Two qubits with XY exchange, and one mode with transverse coupling

With Pauli matrices X, Y, Z and an untruncated oscillator a, in units of a's quantum,
H = 1.5(Z₁ + Z₂) + 0.5(X₁X₂ + Y₁Y₂) + a†a + (0.6X₁ + 0.3X₂)(a + a†).
Bound the ground energy E from below, by sums of squares and by constraints on the ground state's moments.

Bounds are rounded outwards (lower ones down, upper ones up). Gaps and percentages come from the printed numbers.

H is real and commutes with Z₁Z₂(−1)^(a†a). A Ritz state with up to 8 quanta gives E ≤ −3.10674093, which is S ≈ 0.107 below the uncoupled level at −3.000. Dropping the square A†A with A = 0.6X₁ + 0.3X₂ + a leaves −0.45 + 1.5(Z₁ + Z₂) + 0.14X₁X₂ + 0.5Y₁Y₂, so E ≥ −3.4716, a gap of 3.4 S.

Any other squares A†A may be dropped too, if what remains acts on the qubits alone. Letting A combine a, a† and qubit operators of the same symmetry gives −3.1100, closing 99% of that gap. Further terms in A, the best pair first, with the runners-up in brackets:
Z₁a and Z₁a†: −3.10693, 99.9% closed (in their place, the pair with Z₁Z₂a would reach about −3.10695 and that with Y₁Y₂a −3.10753).

Pruned and rounded, such a certificate is H = R + Σ Qᵢⱼvᵢ†vⱼ, with Q positive semidefinite and given by its lower triangle:
v = (X₁, iY₁, X₂, iY₂, iZ₁Y₂, a, a†, Z₁a),
Q = [0.732; −0.719, 0.732; 0.358, −0.339, 0.416; −0.356, 0.341, −0.409, 0.406; 0.006, −0.003, 0.006, −0.006, 0.002; 0.213, −0.121, 0.171, −0.146, 0.002, 0.568; 0.224, −0.226, 0.129, −0.131, 0.004, 0, 0.085; −0.105, 0.163, 0, 0.002, 0.015, 0, 0, 0.347].
Expanding reproduces H's terms with oscillators, here up to adjoints:
X₁a: 0.213 + 0.224 + 0.163 = 0.6
X₂a: 0.171 + 0.129 = 0.3
a†a: 0.568 + 0.085 + 0.347 = 1
iY₁a: 0.105 + 0.121 − 0.226 = 0
iY₂a: 0.146 − 0.131 − 0.015 = 0
iZ₁Y₂a: −0.002 − 0.002 + 0.004 = 0
What remains is R = −2.373 + 0.074Z₁ + 0.682Z₂ − 0.216X₁X₂ − 0.194Y₁Y₂ + 0.012Z₁Z₂, whose lowest eigenvalue gives E ≥ −3.119. This short version closes 97% of the first gap.

Allowing every A that is linear in the oscillator is the same as minimizing ⟨H⟩ over moments of degree 2 with all ⟨A†A⟩ ≥ 0, and gives −3.10674113. An eigenstate also has ⟨[H, O]⟩ = 0.
A ground state has ⟨O†[H, O]⟩ ≥ 0 as well, since O cannot lower its energy. One case limits the fourth moment:
O = a²: ⟨1.2X₁a†²a + 0.6X₂a†²a + 2a†²a²⟩ ≤ 0.

In the table O runs over the products whose commutator fits the degree, and ⟨Oᵢ†[H, Oⱼ]⟩ is a positive matrix.
constraints | moments | lower bound | gap/S | time
degree 2: squares | 27 | −3.10674113 | 1.9e-6 | 20 ms
and [H, O] | 27 | −3.10674099 | 5.6e-7 | 20 ms
and O†[H, O] | 27 | −3.10674097 | 3.7e-7 | 40 ms
degree 4: squares alone | 65 | −3.10674113 | 1.9e-6 | 30 ms
and O†[H, O] for O = a² | 65 | −3.10674111 | 1.7e-6 | 40 ms
and [H, O] | 65 | −3.10674098 | 4.7e-7 | 40 ms
and O†[H, O] | 65 | −3.10674094* | 9.3e-8 | 80 ms
*Proved, but the solver was too inaccurate to tell whether these constraints give more.
Squares of degree 4 alone gain nothing, as their quartic terms cannot cancel. The solver's residuals are bounded with the ground state's ‖aᵏψ‖ ≤ 0.9ᵏ, which follows from taking those powers for O. Maximizing ⟨H⟩ under the last row's constraints gives E ≤ −3.1067409 with no trial state.

With ⟨H⟩ held below the Ritz bound, the sixth row encloses these moments of the equal mixture of ground states:
moment | first row's optimum (uncertified) | proved
⟨Z₁⟩ | −0.953 | [−0.9533, −0.9532]
⟨Z₂⟩ | −0.994 | [−0.9945, −0.9944]
⟨X₁X₂⟩ | 0.041 | [0.0411, 0.0412]
⟨Y₁Y₂⟩ | −0.012 | [−0.0116, −0.0115]
⟨X₁a⟩ | −0.170 | [−0.1696, −0.1695]
⟨X₂a⟩ | −0.060 | [−0.0596, −0.0595]
⟨a²⟩ | 0.120 | [0.1196, 0.1197]
⟨a†a⟩ | 0.039 | [0.0393, 0.0394]